19 strictly correlated dipoles in a dome-shaped dot with a dome-shaped core

In the continuous plane, 19 dipoles have a density ρ that is the sum of a part ∝ (1 − r²/4)^(3/2) for r < 2, holding 1, and a part ∝ √(1 − r²/100) for r < 10, holding 18. Pairs at distance d repel with w = 1/d³. V is the least mean repulsion of any plan, a joint distribution of the 19 positions with density ρ.

Bounds on V are rounded outwards (lower ones down, upper ones up), and percentages come from the printed numbers unless stated otherwise.

A first bound uses only ∫r²ρ = 1·(8/7) + 18·40 = 5048/7. As Σ_{i<j} d² = 19Σ|r_i|² − |Σr_i|², the mean d² of the 171 pairs is at most (1/9)·(5048/7) ≈ 80.1, and since w is falling and convex in d², V is at least 171 times w at that d²: V ≥ 0.23.

Upper bounds. The mean number N(r) within r is 1, 2, … at r = 1.16, 1.93, 2.75, 3.38, 3.93, 4.42, 4.87, 5.29, 5.69, 6.08, 6.46, 6.84, 7.21, 7.58, 7.96, 8.35, 8.77, 9.24. Cut ρ into 1900 thin annuli of equal weight, deal them into 100 equally likely configurations, optimize each one's angles and rotate it at random. Placing dipoles at N(r) = t, 1 + t, 2 + t, … for 0 < t < 1 gives V ≤ 1.1167, the zigzag t, 2 − t, 2 + t, 4 − t, 4 + t, … gives 1.0748, and annealing the deal gives 1.0637 (12 s).

Lower bounds. Suppose w ≥ g = u(r) + u(r′) + Σ_{l≤L} K_l(r, r′) cos lθ at all radii and mutual angles θ, where each kernel K_l is positive semidefinite. Summed over all pairs and self-pairs, its term is a sum of squared multipole moments, which average at least those of ρ (zero for l > 0). So V ≥ 18∫ρu + ½∬ρρK₀ − ½Σ∫ρK_l(r, r). A semidefinite program finds g in 20 radial splines, and interval arithmetic checks it everywhere, lowering it slightly where needed. Gaps to the best plan are relative to its repulsion:
L | unknowns | V ≥ | gap | time | g at r = r′ = 5.9
0 | 210 | 0.3607 | 66% | 4 s | 0.000609
1 | 420 | 0.6371 | 40% | 6 s | 0.001700 + 0.002063 cos θ
2 | 630 | 0.8017 | 25% | 7 s | 0.003301 + 0.005080 cos θ + 0.002388 cos 2θ
3 | 840 | 0.9125 | 14% | 8 s | 0.005315 + 0.008864 cos θ + 0.005508 cos 2θ + 0.002443 cos 3θ
4 | 1050 | 0.9809 | 7.8% | 11 s | 0.007453 + 0.012585 cos θ + 0.008731 cos 2θ + 0.004973 cos 3θ + 0.001983 cos 4θ
6 | 1470 | 1.0441 | 1.8% | 14 s | 0.011217 + 0.019187 cos θ + 0.014326 cos 2θ + 0.009575 cos 3θ + 0.005649 cos 4θ + 0.002792 cos 5θ + 0.000970 cos 6θ
8 | 1890 | 1.0581 | 0.53% | 23 s | 0.012808 + 0.021891 cos θ + 0.016643 cos 2θ + 0.011554 cos 3θ + 0.007297 cos 4θ + 0.004138 cos 5θ + 0.002031 cos 6θ + 0.000778 cos 7θ + 0.000190 cos 8θ
12 | 2730 | 1.0585 | 0.49% | 45 s | 0.012853 + 0.021946 cos θ + 0.016688 cos 2θ + 0.011612 cos 3θ + 0.007386 cos 4θ + 0.004244 cos 5θ + 0.002142 cos 6θ + 0.000899 cos 7θ + 0.000284 cos 8θ + 0.000054 cos 9θ + 0.000012 cos 10θ + 0.000010 cos 11θ + 0.000009 cos 12θ

So 1.0585 ≤ V ≤ 1.0637. What follows is uncertified. In the best plan, multipole fluctuations account for 3% of the unrounded gap (l = 0), 5% (l = 1), 4% (l = 2), 5% (l = 3), 3% (l = 4), 3% (l = 5), 4% (l = 6) and 2% (l = 8). The rest is any other l, w − g on the plan's pairs, and discretization.

The bound's derivative approximates the Kantorovich potential v = δV/δρ; a trap −v would balance the repulsion. The last three columns are averages over the best plan, for a dipole at r and for the count within r:
r | N(r) | ρ | v − v(9.7) | outward force | distance to nearest neighbour | count's variance
0.48 | 0.20 | 0.27 | 0.456 | 0.088 | 2.4 | 0.2
0.86 | 0.60 | 0.23 | 0.414 | 0.13 | 2.2 | 0.2
2.4 | 2.53 | 0.083 | 0.229 | 0.079 | 2.7 | 0.3
3.7 | 4.57 | 0.080 | 0.158 | 0.039 | 3.2 | 0.7
4.7 | 6.62 | 0.076 | 0.126 | 0.026 | 3.5 | 0.6
5.5 | 8.51 | 0.072 | 0.104 | 0.029 | 3.7 | 1.0
6.3 | 10.57 | 0.067 | 0.0806 | 0.032 | 3.8 | 0.4
7 | 12.44 | 0.061 | 0.0600 | 0.028 | 3.8 | 0.4
7.7 | 14.32 | 0.055 | 0.0409 | 0.025 | 4.1 | 0.7
8.5 | 16.37 | 0.045 | 0.0218 | 0.022 | 4.1 | 0.3
9.5 | 18.45 | 0.027 | 0.00313 | 0.016 | 4.5 | 0.7
9.7 | 18.74 | 0.021 | 0 | 0.015 | 4.5 | 0.3

How closely the rounded series for g follow w at r = r′ = 5.9:
θ | w | L = 1 | L = 2 | L = 4 | L = 12
15° | 0.273691 | 0.003693 | 0.010276 | 0.031678 | 0.061064
30° | 0.035105 | 0.003487 | 0.008894 | 0.021726 | 0.029795
45° | 0.010860 | 0.003159 | 0.006893 | 0.010852 | 0.010715
60° | 0.004869 | 0.002732 | 0.004647 | 0.003416 | 0.004703
75° | 0.002698 | 0.002234 | 0.002548 | 0.000624 | 0.002689
90° | 0.001721 | 0.001700 | 0.000913 | 0.000705 | 0.001690
105° | 0.001219 | 0.001166 | −0.000082 | 0.001142 | 0.001217
120° | 0.000937 | 0.000669 | −0.000433 | 0.000777 | 0.000936
150° | 0.000675 | −0.000087 | 0.000096 | −0.000072 | 0.000675
180° | 0.000609 | −0.000363 | 0.000609 | 0.000609 | 0.000609

Each program's dual is a relaxed pair distribution. In any plan 19 + 2⟨Σ_{i<j} cos lθ⟩ is a mean square, but these distributions need to keep it nonnegative only for l ≤ L:
l | L = 1 | L = 2 | L = 4 | L = 12 | plan
1 | 0.1 | 0.3 | 0.1 | 0.1 | 0.1
2 | −314 | 0.4 | 1.7 | 1.4 | 0.9
3 | 69 | −295 | 0.6 | 3 | 4
4 | 335 | 87 | 8 | 1.8 | 2.9
5 | −62 | 47 | −232 | 4 | 2.0
6 | −269 | 290 | 92 | 22 | 20